Bosons at fillings 1/2, 3/2 and 10 of the lowest Landau level, with Yukawa repulsion

Spinless bosons on the infinite plane are confined to the lowest Landau level, with ν particles per flux quantum. Lengths are in magnetic lengths. The pair potential is v(r) = exp(−0.3r)/r, with transform v̂(k) = 2π/√(k² + 0.09). We bound ε, the least interaction energy per particle less the uniform mean field, in this projected model.

Bounds are rounded outwards: lower ones and their terms down, and upper ones (the trial states' energies) up. Gaps and percentages come from the printed numbers.

The guiding centres Rⱼ have a structure factor s = ⟨|Σⱼ exp(ik·Rⱼ)|²⟩/N ≥ 0, averaged over angles and without the mean density's peak. Write x = k² and [f] = ∫s f exp(−x/2) dx. A particle has on average aₘ = 2ν − 2(−1)ᵐ + [Lₘ] ≥ 0 partners of relative angular momentum m, with Laguerre's Lₘ(x). The statistics make aₘ = 0 for odd m. With U = v̂/(4π), ε = ε₀ + [U]/2, where ε₀ = −½∫U exp(−x/2) dx = −0.5010, rounded down. Since s ≥ 0, any W ≤ U has [W] ≤ [U]. A certificate is a W whose moment the constraints bound from below. Interval arithmetic proves each inequality for all x > 0.

ν = 1/2.
W = 0.337L₀ + 0.03L₁ = 0.367 − 0.03x ≤ U

x | 0.5 | 1 | 2 | 4 | 7 | 10 | 15
U | 0.6509 | 0.4789 | 0.3459 | 0.2472 | 0.1878 | 0.1574 | 0.1287
W | 0.3520 | 0.3370 | 0.3070 | 0.2470 | 0.1570 | 0.0670 | −0.0830

So [W] = 0.614 − 0.734ν + 0.337a₀, and ε ≥ −0.5010 + 0.1235 = −0.3775.

ν = 3/2.
W = −0.034L₁ + 0.006L₃ = −0.028 + 0.016x + 0.018x²/2 − 0.006x³/6 ≤ U

x | 0.5 | 1 | 2 | 4 | 7.4 | 10 | 15
U | 0.6509 | 0.4789 | 0.3459 | 0.2472 | 0.1827 | 0.1574 | 0.1287
W | −0.0179 | −0.0040 | 0.0320 | 0.1160 | 0.1780 | 0.0320 | −1.138

So [W] = 0.056 + 0.056ν, and ε ≥ −0.5010 + 0.0700 = −0.4310.

ν = 10. Use the same certificate.

So [W] = 0.056 + 0.056ν, and ε ≥ −0.5010 + 0.3080 = −0.1930.

From above, a condensate with one vortex in each cell of area 2π has ε = νΣU(G²) exp(−G²/2), over nonzero reciprocal vectors. The triangular lattice's first shells, of six each, have G² = 4π/√3 times 1, 3 and 4, where U = 0.1845, 0.1070 and 0.09267. The table sums all shells, unrounded. Laughlin's 1/p state has aₘ = 0 for m < p, so its energy is at most the largest that the constraints then allow.

State | ν = 1/2 | ν = 3/2 | ν = 10
triangular vortex lattice | 0.015 | 0.045 | 0.295
square vortex lattice | 0.018 | 0.053 | 0.353
Laughlin fluid | −0.124 (1/2) | – | –
domains of Laughlin's 1/2 and a vortex lattice | – | 0.318 (lattice at ν = 7/4) | –

Optimized lower bounds follow, first from the pair constraints up to a given m, and last with one group of them left out.

Constraints | ν = 1/2 | ν = 3/2 | ν = 10 | Time
s ≥ 0 alone | −0.501 | −0.501 | −0.501 | –
m ≤ 1 | −0.378 | −0.501 | −0.501 | 0.02 s
m ≤ 3 | −0.378 | −0.430 | −0.185 | 0.03 s
m ≤ 5 | −0.375 | −0.420 | −0.172 | 0.03 s
m ≤ 7 | −0.374 | −0.420 | −0.172 | 0.05 s
m ≤ 11 | −0.374 | −0.418 | −0.169 | 0.08 s
m ≤ 15 | −0.374 | −0.417 | −0.169 | 0.09 s
m ≤ 19 | −0.374 | −0.417 | −0.169 | 0.09 s
m ≤ 19 without the statistics' zeros | −0.377 | −0.501 | −0.501 | –
m ≤ 19 without aₘ ≥ 0 | −0.457 | −0.428 | −0.178 | –

With gaps relative to |ε₀|:
At ν = 1/2, −0.374 ≤ ε ≤ −0.124 (50%).
At ν = 3/2, −0.417 ≤ ε ≤ 0.045 (92%).
At ν = 10, −0.169 ≤ ε ≤ 0.295 (93%).

The first amplitudes at the relaxations' optima are uncertified, and 0 means under 0.0005.

m | 0 | 2 | 4 | 6
pseudopotential Vₘ | 0.651 | 0.140 | 0.0733 | 0.0466
ν = 1/2: aₘ with pair constraints | 0 | 1.58 | 5.18 | 0
ν = 3/2: aₘ with pair constraints | 1.87 | 10.47 | 0 | 8.32
in the best trial state | 3.48 | 9.20 | 0 | 12.86
ν = 10: aₘ with pair constraints | 21.58 | 62.65 | 0 | 80.25
in the best trial state | 23.19 | 61.31 | 0 | 85.71